Eleven spin-½ electrons on Haldane's sphere at 2l = 10 with Coulomb repulsion in the n = 1 level, total spin 1/2

N = 11 spin-½ electrons share the 11 orbitals of one Landau level on a sphere, a finite shell with l = 5. That is the value 2l = N − 1 of the ferromagnetic ν = 1 state. With n_m the number of pairs of angular momentum 2l − m (spin triplets for odd m, singlets otherwise), and Haldane's pseudopotentials V_m as coefficients,
H = 0.7711 n₀ + 0.5436 n₁ + 0.6285 n₂ + 0.4469 n₃ + 0.3836 n₄ + 0.3481 n₅ + 0.3253 n₆ + 0.3102 n₇ + 0.3002 n₈ + 0.294 n₉ + 0.2911 n₁₀.
These are the rounded values for 1/r (in units of e²/εℓ) in the n = 1 Landau level, with r the chord in magnetic lengths ℓ and radius √4. There is no neutralizing background. Bound the lowest energy E with total spin S = 1/2.

Bounds are rounded outwards (lower ones down, upper ones up), and the certificate's constant down. Gaps come from the printed numbers, and the shares of the excess are rounded to sum to 100%.

The 11 numbers n_m ≥ 0 sum to 55, of which S(S + 1)/2 + 3N(N − 2)/8 = 75/2 are triplets. Spread evenly over the pair states they give 26.006, the mean energy of all 104,544 states with S = S_z = 1/2. The best S = 1/2 vector in 10,762 occupation states (4 s) gives E ≤ 24.671. Gaps to the upper bound are given as shares of the 1.335 gained below that mean.

Minimizing ⟨H⟩ over mean n_m, under conditions that every state obeys, bounds E from below. The rank-k density multipole has the square G_k = 11 + 2 Σ R_k(m) n_m ≥ 0, where the 6j symbol in R_k(m) = 11(−1)^m{5 5 10−m; 5 5 k} makes it a polynomial in x = (10 − m)(11 − m)/60 − 1: R₁ = x, R₂ = (60 x² + x − 20)/39. The spin density gives G′_k = 33 + 2 (Σ_triplet − 3 Σ_singlet) R_k n_m ≥ 0.
With G₁ alone, the minimum 23.383 has n₁ = 18.5, n₄ = 17.5 and n₅ = 19, where R₁ ≈ 0.500, −0.300, −0.500 and G₁ = 0.
With G₁ and G₂ alone, the minimum 23.530 has n₁ ≈ 22.53, n₄ ≈ 6.50, n₅ = 434/29 and n₆ ≈ 11.00, where R₂ ≈ −0.115, −0.382, −0.141, 0.154 and G₁ = G₂ = 0.
With G₁, …, G₄ alone, the minimum 23.608 has n₁ ≈ 21.03, n₃ ≈ 0.479, n₄ = 17.5, n₅ ≈ 10.12 and n₉ ≈ 5.87, where R₄ ≈ −0.462, 0.410, 0.154, −0.256, 0.667 and G₁ = G₂ = G₄ = 0.
With G₁, …, G₅ alone, the minimum 23.826 has n₁ ≈ 19.44, n₃ ≈ 9.41, n₄ ≈ 13.12, n₆ ≈ 0.865, n₇ ≈ 8.65 and n₈ ≈ 3.52, where R₅ ≈ −0.288, 0.038, −0.378, 0.256, 0.462, 0.141 and G₁ = G₂ = G₄ = G₅ = 0.
Each row gives the bound, and the multipole that its minimum violates most (relative to its constant term), both from unrounded n_m.
conditions | E ≥ | gap | worst multipole | time
G_k, k ≤ 1 | 23.383 | 96% | G₅ = −21 | <1 ms
G_k, k ≤ 2 | 23.530 | 85% | G₄ = −26 | <1 ms
G_k, k ≤ 3 | 23.530 | 85% | G₄ = −26 | 1 ms
G_k, k ≤ 4 | 23.608 | 80% | G₅ = −24 | 2 ms
G_k, k ≤ 5 | 23.826 | 63% | G₆ = −12 | 2 ms
G_k, k ≤ 6 | 23.894 | 58% | G₇ = −7.5 | 2 ms
G_k, k ≤ 8 | 23.952 | 54% | G′₂ = −12 | 3 ms
all G_k, G′_k | 23.960 | 53% | all ≥ 0 | 6 ms
Onsager's choice, subtracting the potential's own multipole expansion, gives 23.911 (gap 57%).

A rounded certificate for the full linear program subtracts
0.1339 G₁ + 0.0226 G₂ + 0.0026 G₃ + 0.0379 G₄ + 0.054 G₅ + 0.042 G₆ + 0.0161 G₇ + 0.0007 G′₂ − 0.0077 (triplets − 75/2)
from H, leaving the constant −3.71195 and pair energies ≥ 0.50302. So E ≥ 55·0.50302 − 3.71195 ≥ 23.954. The best trial state's excess of 0.717 over that sits, by unrounded values, in G₆ (23%), G₅ (22%), G₁ (19%), G₄ (13%), G₇ (12%) and n₇ (5%), with the other 6% in smaller terms. The unrounded certificate, which isn't printed, proves the stronger 23.960.

For cubic O, O†O + OO† has no three-body part, so it constrains the n_m too. Its positivity for O = a†a†a† (T1: 25 blocks up to 4×4, 50 ms) gives 24.362 (gap 23%). Adding O = a†a†a (T2: 31 blocks up to 11×11, 0.1 s) gives 24.418 (gap 19%). In all, 24.418 ≤ E ≤ 24.671, with the lower bound from the run with T2, whose own certificate isn't printed.

The mean n_m for m ≤ 9 at each optimum, and the structure factor from all the unrounded n_m (uncertified):
m | x | spread evenly | linear program | + T1, T2 | best trial
0 | 0.83 | 5.57 | 0.01 | 1.09 | 1.47
1 | 0.50 | 12.95 | 18.92 | 16.59 | 16.17
2 | 0.20 | 4.51 | 0.49 | 2.76 | 3.43
3 | −0.07 | 10.23 | 13.24 | 10.88 | 10.71
4 | −0.30 | 3.45 | 4.20 | 5.04 | 4.86
5 | −0.50 | 7.50 | 3.99 | 6.24 | 6.28
6 | −0.67 | 2.39 | 8.31 | 4.68 | 4.26
7 | −0.80 | 4.77 | 0 | 2.97 | 3.26
8 | −0.90 | 1.33 | 4.13 | 3.24 | 2.85
9 | −0.97 | 2.05 | 1.35 | 0.82 | 1.08
G_k/11 for k = 1, …, 10, linear program: 0, 0, 0, 0, 0, 0, 0, 0.45, 1.63, 1.49.
+ T1, T2: 0.00, 0.08, 0.21, 0.14, 0.19, 0.28, 0.48, 0.66, 0.87, 1.24.
Best trial: 0.09, 0.10, 0.20, 0.22, 0.26, 0.35, 0.51, 0.68, 0.83, 1.12.

The same conditions, spin by spin:
S | E ≥ | E ≤
1/2 | 24.418 | 24.671
3/2 | 24.375 | 24.573
5/2 | 24.303 | 24.451
7/2 | 24.202 | 24.304
9/2 | 24.072 | 24.128
11/2 | 23.914 | 23.915
So the ground state has S = 11/2.